⁵⁴Mn in the f7/2–p3/2 shell model with a surface delta force

⁵⁴Mn is modelled as five protons and nine neutrons outside an inert ⁴⁰Ca core, in the finite basis of the orbits 0f7/2 and 1p3/2 at ε = 0 and 2.1 MeV. They interact only through the surface delta force −4πA δ(Ω₁₂), with all radial integrals set to 1 and A = 0.5 MeV for pairs of isospin 0 and 0.4 MeV for isospin 1. Bound the ground-state energy E, the lowest of 14,398 levels.

Bounds are rounded outwards (lower ones down, upper ones up). Gaps come from the printed numbers, and each set of other percentages is rounded to sum to 100%, counting any unlisted rest.

Diagonal elements of the interaction V, in MeV:
f7/2–f7/2, J = 0…7: −1.60, −1.05, −0.38, −0.49, −0.19, −0.47, −0.09, −0.82
f7/2–p3/2, J = 2…5: −0.69, −0.76, −0.06, −1.33 (T = 0) and −0.82, 0, −0.25, 0 (T = 1)
p3/2–p3/2, J = 0…3: −0.80, −0.60, −0.16, −0.60
Between J = 0 pairs in f7/2, p3/2, V ≈ [−1.60, −1.13; −1.13, −0.80].

Average over all determinants of protons (f7/2)⁵, neutrons (f7/2)⁸ (p3/2)¹. Pair counts times means of the unrounded V, isospin 0 then 1, are 22.5·(−0.6667) + 55.5·(−0.2286) for f7/2–f7/2 and 2.5·(−0.7500) + 10.5·(−0.2000) for f7/2–p3/2. With Σε = 2.1, this centroid gives E ≤ −29.56.

H is the sum over 91 pairs of V + (ε₁ + ε₂)/13, whose lowest eigenvalues, with their (J, T), are at least −2.302 (0, 1), −1.680 (5, 0), −1.668 (3, 0), −1.535 (1, 0) and −1.236 (2, 1). So E ≥ 91·(−2.302) ≥ −209.49. By Yang's bound one pair state holds at most 14·12/(2·24) = 7/2 pairs, so filling the multiplets gives E ≥ (21/2)·(−2.302) + (77/2)·(−1.680) + (49/2)·(−1.668) + (21/2)·(−1.535) + 7·(−1.236) ≥ −154.49.

Minimizing ⟨H⟩ over two-body density matrices that obey necessary conditions gives a lower bound. Coupled to good angular momentum, the matrix has 30 entries, with ⟨T²⟩ ≥ 6. D, Q and G require ⟨O†O⟩ ≥ 0 for O = aa, a†a† and a†a, and T1 and T2 require ⟨O†O + OO†⟩ ≥ 0 for a†a†a† and a†a†a, in blocks labelled by the rank and isospin of O. Where a row's optimum clearly violates a block not yet imposed, one is named. The last row gives up isospin averaging, to fix exactly Z = 5 valence protons.
conditions | blocks, largest size | E ≥ | gap | violated eigenvalue | time
D | 12, 3 | −209.44 | 4788% | G(1, 0): −7.6 | 20 ms
DQ | 24, 3 | −115.29 | 2230% | G(1, 0): −4.0 | 30 ms
DG | 28, 4 | −43.31 | 274% | Q(3, 0): −0.10 | 40 ms
DQG | 40, 4 | −42.60 | 254% | T2(1/2, 1/2): −0.31 | 40 ms
+T1 | 58, 12 | −40.60 | 200% | T2(1/2, 1/2): −0.16 | 90 ms
+T2 | 79, 34 | −37.67 | 120% | – | 0.2 s
+sharp Z | 86, 68 | −35.73 | 68% | – | 2 s
From above, Hartree–Fock (0.2 s) gives −31.82 and diagonalization (14,398 states, 2 s) gives −33.24. So −35.73 ≤ E ≤ −33.24 MeV, with the lower bound from the +sharp Z row, whose own certificate isn't printed. Gaps to that upper bound are shares of 3.68 MeV, the trial state's gain below the centroid.

In the trial state, the DQG certificate's squares make up its gap of 9.36 MeV (G 71%, Q 29%). Of its 16 G blocks, these matter most. Listed, from unrounded values, are the lowest eigenvalue at the DQ optimum, the MeV lost if the block is dropped, its squares' value in the trial state, and the main transitions in its leading square.
block | eigenvalue | loss | value | transitions
(1, 0) | −4.00 | 2.8 | 0.52 | 89% f7/2→f7/2, 11% p3/2→p3/2
(5, 0) | −3.46 | 1.6 | 1.57 | 57% p3/2→f7/2, 24% f7/2→p3/2, 19% f7/2→f7/2
(3, 0) | −4.00 | 1.6 | 0.67 | 57% p3/2→f7/2, 27% p3/2→p3/2, 12% f7/2→f7/2
(2, 1) | −0.86 | 0.93 | 1.98 | 48% p3/2→f7/2, 25% f7/2→f7/2, 19% p3/2→p3/2
(3, 1) | −1.00 | 0.43 | 1.49 | 41% f7/2→f7/2, 30% p3/2→p3/2, 21% p3/2→f7/2
(2, 0) | −3.46 | 0.30 | 0.17 | 65% p3/2→f7/2, 15% f7/2→p3/2, 11% f7/2→f7/2
(7, 0) | −3.00 | 0.044 | 0.20 | 100% f7/2→f7/2

The orbits' occupations (uncertified), and the number of pairs in the fullest J = 0 isotriplet, with I the total spin:
optimum | f7/2 | p3/2 | pairs | ⟨I²⟩
DQ | 10.00 | 4.00 | 45.45 | −876.0
DQG | 10.30 | 3.70 | 3.88 | 0.0
+T1 | 10.83 | 3.17 | 3.85 | 1.0
+T2 | 11.90 | 2.10 | 2.71 | 3.3
Hartree–Fock | 12.21 | 1.79 | 1.85 | 26.8
diagonalization | 11.97 | 2.03 | 2.15 | 12.0

With ⟨H⟩ ≤ −33.24 added, the last rung proves that the lowest state has, on average, 9.41 to 12.89 nucleons in f7/2 and 1.11 to 4.59 in p3/2. So f7/2 holds at least 0.11 fewer than the 13 of simple filling.